Replacing the long-range repulsion in the anion of p-phenylenediamine by a short-range lower bound

The neutral parent is C₆H₈N₂, with the SMILES Nc1ccc(N)cc1. Its eight heavy atoms, numbered in that order, have one π orbital each, and the eight bonds are 1–2–3–4–5–6, 7–8, 2–8 and 5–7. The Hamiltonian is H = −t Σ hᵢⱼ + Σ εᵢnᵢ + U Σ nᵢ↑nᵢ↓ + Σ Vᵢⱼ(nᵢ − zᵢ)(nⱼ − zⱼ), where hᵢⱼ = Σσ (c†ᵢσ cⱼσ + h.c.) hops along a bond. Here t = 2.4 eV and U = 8 eV. The site energy εᵢ is −8 eV on nitrogens 1 and 6, and 0 elsewhere. The core charge zᵢ is 2 on atoms 1 and 6, and 1 elsewhere. The geometry is idealized as flat, with bonds of 1.4 Å, regular rings and radial bonds from the rings. The last sum has each pair of atoms once. At r Å apart, Vᵢⱼ is the screened form U/(2√(1 + 0.6117r²)) rounded to 0.01 eV, which at the shortest distances gives 2.70 eV at 1.40 Å, 1.87 eV at 2.42 Å and 1.66 eV at 2.80 Å.

E₀ is the lowest energy of this finite Pariser–Parr–Pople model with 11 π electrons. How much of the repulsion can a short-range model keep, while staying below it as an operator?

Bounds are rounded outwards (lower ones down, upper ones up), and the uniform repulsion W is rounded down. Errors come from the printed numbers.

Up to one-body terms the repulsion is ½Σᵢⱼ Vᵢⱼnᵢnⱼ, with Vᵢᵢ = U. Its rows for inequivalent atoms are:
atom 1: 8.00, 2.70, 1.87, 1.31, 1.16, 0.89, 1.31, 1.87
atom 2: 2.70, 8.00, 2.70, 1.87, 1.66, 1.16, 1.87, 2.70
atom 3: 1.87, 2.70, 8.00, 2.70, 1.87, 1.31, 1.66, 1.87

Put xᵢ = nᵢ − ρᵢ, with ρ = (1.92, 1.06, 1.26, 1.26, 1.06, 1.92, 1.26, 1.26) rounded from the symmetry-averaged density of H's numerical ground state, so that Σxᵢ = 0; all eigenvalues below are on such neutral vectors. If V − W is positive semidefinite on them, dropping ½x·(V − W)x can only lower the energy. This is Onsager's argument, and it leaves the repulsion W and a one-body potential. The simpler model's ground state, tried in the full H, also gives an upper bound. A uniform on-site W can be as large as V's least eigenvalue, 4.635 eV, whose charge pattern is (0.13, −0.47, 0.36, −0.36, 0.47, −0.13, −0.36, 0.36). With W = 4.63 eV, the dropped term's mean in H's numerical ground state is spread over V's eigenvectors as follows.

eigenvalue v | ⟨x²⟩ along it | ½(v − 4.63)⟨x²⟩
4.635 | 0.6044 | 0.002
4.917 | 0.4757 | 0.068
5.090 | 0.4313 | 0.099
5.463 | 0.1945 | 0.081
6.430 | 0.1290 | 0.116
7.170 | 0.2697 | 0.343
8.862 | 0.1125 | 0.238

A small semidefinite program then chooses, for each of three ranges, a W that is positive semidefinite on neutral vectors and makes that mean nearly least, and V − W ⪰ 0 is checked exactly after rounding. The table has one entry of each symmetry class where some W isn't 0.

atom or pair | V | W on-site | W up to one bond | W up to two bonds
1 | 8.00 | 6.03 | 5.49 | 6.79
2 | 8.00 | 4.09 | 4.67 | 6.30
3 | 8.00 | 4.89 | 6.12 | 6.33
1–2 | 2.70 | 0 | −0.05 | 1.44
2–3 | 2.70 | 0 | 0.31 | 1.06
3–4 | 2.70 | 0 | 1.04 | 1.04
1–3 | 1.87 | 0 | 0 | 0.58
2–4 | 1.87 | 0 | 0 | 0.22
3–8 | 1.87 | 0 | 0 | 0.21

Each interacting model's energy is certified by Cholesky factorization in every spin sector, in about 0.2 s. The best determinant found gives −21.140 eV, which is 0.848 eV above the last row's upper bound. Errors are measured from that bound, as shares of this correlation energy.

W | largest eigenvalue of V − W | dropped term's mean in H's state | Σ⟨nᵢ↑nᵢ↓⟩ in the simpler model | E₀ ≥ | E₀ ≤ | lower bound's error
none (Hartree) | 8.86 | 6.079 | 3.87 | −29.151 | −20.732 | 845%
uniform on-site | 4.23 | 0.947 | 3.62 | −22.984 | −21.934 | 117%
on-site | 3.92 | 0.871 | 3.63 | −22.902 | −21.941 | 108%
up to one bond | 3.60 | 0.292 | 3.60 | −22.295 | −21.973 | 36%
up to two bonds | 0.35 | 0.060 | 3.59 | −22.050 | −21.987 | 7.3%
all of V | 0.00 | 0.000 | 3.59 | −21.989 | −21.988 | –

Cutting V off in the fluctuations x, while keeping the one-body potential, isn't safe. Taking U alone or U and the bonds' Vᵢⱼ as W leaves least eigenvalues of −3.37 and −3.63 eV in V − W, and gives energies of about −19.428 and −21.737 eV, both above E₀.